The best order of 6 unequal parallel dipoles in a linear harmonic trap

6 classical particles move on the x axis: 2 of kind A (moment q = 2, trap energy 1.5x²), 2 of kind B (moment q = 3, trap energy 0.5x²) and 2 of kind C (moment q = 4, trap energy x²). A pair at distance r adds qq′/r³. Find the order in the ground state, and enclose its energy E₀.

Bounds, including the cost of other orders, are rounded outwards (lower ones down, upper ones up), and the closest rival's energy down and its slack up. Percentages come from the printed bounds.

Clusters first. Write each trap energy as kx²/2. The k total 12, so Lagrange's identity bounds the trap energy below by Σ_pairs kk′r²/24, and each pair can be minimized alone.
pair | number | energy | best r | minimum
AA | 1 | (3/8)r² + 4/r³ | 1.741 | 1.8946
AB | 4 | (1/8)r² + 6/r³ | 2.352 | 1.1526
AC | 4 | (1/4)r² + 8/r³ | 2.169 | 1.9601
BB | 1 | (1/24)r² + 9/r³ | 3.178 | 0.7012
BC | 4 | (1/12)r² + 12/r³ | 2.93 | 1.1925
CC | 1 | (1/6)r² + 16/r³ | 2.702 | 2.0279
So E₀ ≥ 21.84. The sum of a triple's three such pair energies has the minimum (certified as below) AAB 4.929 (×2), AAC 7.153 (×2), BAB 3.246 (×2), BAC 4.769 (×8), CAC 6.832 (×2), BCB 3.682 (×2), BCC 5.492 (×2). Each pair lies in 4 triples, and dividing the total by 4 gives E₀ ≥ 25.20. The 15 clusters of 4, divided by 6, give 29.53. The 6 clusters of 5, divided by 4, give 33.89.

In a fixed order each pair energy is convex in x′ − x, so it lies above its tangent at trial positions, a constant force 3qq′/r⁴. The particles then decouple. With G the net force on one from the others, minimizing kx²/2 − Gx gives E ≥ E_trial − Σ (kx − G)²/(2k) for that whole order. Take BCAACB at −3.74, −1.94, −0.56, 0.56, 1.94, 3.74. For each later particle, a row gives the distance, the pair energy and the force on that particle.
B₁ | 1.8, 2.0576, 3.429 | 3.18, 0.1866, 0.176 | 4.3, 0.0755, 0.053 | 5.68, 0.0655, 0.035 | 7.48, 0.0215, 0.009
C₂ | 1.38, 3.0441, 6.618 | 2.5, 0.512, 0.614 | 3.88, 0.2739, 0.212 | 5.68, 0.0655, 0.035
A₃ | 1.12, 2.8471, 7.626 | 2.5, 0.512, 0.614 | 4.3, 0.0755, 0.053
A₄ | 1.38, 3.0441, 6.618 | 3.18, 0.1866, 0.176
C₅ | 1.8, 2.0576, 3.429
particle | G | kx | slack
B₁ | −3.702 | −3.74 | 0.00072
C₂ | −4.05 | −3.88 | 0.0072
A₃ | −1.499 | −1.68 | 0.0055
A₄ | 1.499 | 1.68 | 0.0055
C₅ | 4.05 | 3.88 | 0.0072
B₆ | 3.702 | 3.74 | 0.00072
The rows' pair energies sum to 2.4067 + 3.8955 + 3.4346 + 3.2307 + 2.0576, and the trap adds 22.4556. The minimum for BCAACB is therefore in [37.453, 37.481].

trial for BCAACB | lower | upper | gap/E₀
equal spacing 1.5 from −3.75, matched to the equilibrium | −1 | 41 | 112%
equilibrium rounded to 0.1 | 30.4 | 37.8 | 20%
equilibrium rounded to 0.01 | 37.453 | 37.481 | 0.075%
equilibrium rounded to 0.001 | 37.479459 | 37.479511 | 0.00014%
Measured from the final upper bound, the cluster bounds leave 42%, 33%, 21% and 9.6%.

The closest rival, BBAACC, taken at −4.01, −2.37, −1.01, 0.1, 1.43, 3.12, has the unbalanced forces −0.063, 0.145, −0.151, 0.193, −0.183, 0.069, so it can't go below its energy less its slack, 40.298 − 0.033 = 40.265. Certifying all 48 orders (up to reflection) at their equilibria, in interval arithmetic, took 0.1 s. The table has the lowest 14 and the highest two.
rank | order | spacings | E, at least
1 | BCAACB | 1.79, 1.39, 1.12, 1.39, 1.79 | 37.479508
2 | BBAACC | 1.65, 1.36, 1.11, 1.33, 1.69 | 40.29
3 | BACACB | 1.59, 1.31, 1.29, 1.38, 1.78 | 40.52
4 | BAACCB | 1.59, 1.14, 1.29, 1.57, 1.77 | 40.54
5 | BBCAAC | 1.62, 1.55, 1.31, 1.12, 1.50 | 40.82
6 | BCAABC | 1.79, 1.38, 1.10, 1.27, 1.56 | 40.96
7 | BBACAC | 1.63, 1.35, 1.28, 1.29, 1.49 | 42.00
8 | BCBAAC | 1.75, 1.45, 1.20, 1.11, 1.49 | 43.05
9 | BCABAC | 1.77, 1.36, 1.18, 1.19, 1.47 | 43.88
10 | BACCAB | 1.57, 1.29, 1.48, 1.29, 1.57 | 44.13
11 | BACABC | 1.58, 1.30, 1.27, 1.26, 1.55 | 44.16
12 | BAACBC | 1.59, 1.13, 1.27, 1.45, 1.53 | 44.32
13 | CBAABC | 1.55, 1.26, 1.09, 1.26, 1.55 | 44.52
14 | BABACC | 1.56, 1.20, 1.19, 1.31, 1.67 | 45.08
47 | ABCBCA | 1.18, 1.35, 1.32, 1.33, 1.28 | 63.20
48 | ACBBCA | 1.27, 1.32, 1.23, 1.32, 1.27 | 64.52
The first equilibrium's energy is at most 37.479509. So 37.479508 ≤ E₀ ≤ 37.479509, and the ground state is BCAACB. Any inequivalent order costs at least 2.8 more, about 7.5% of E₀.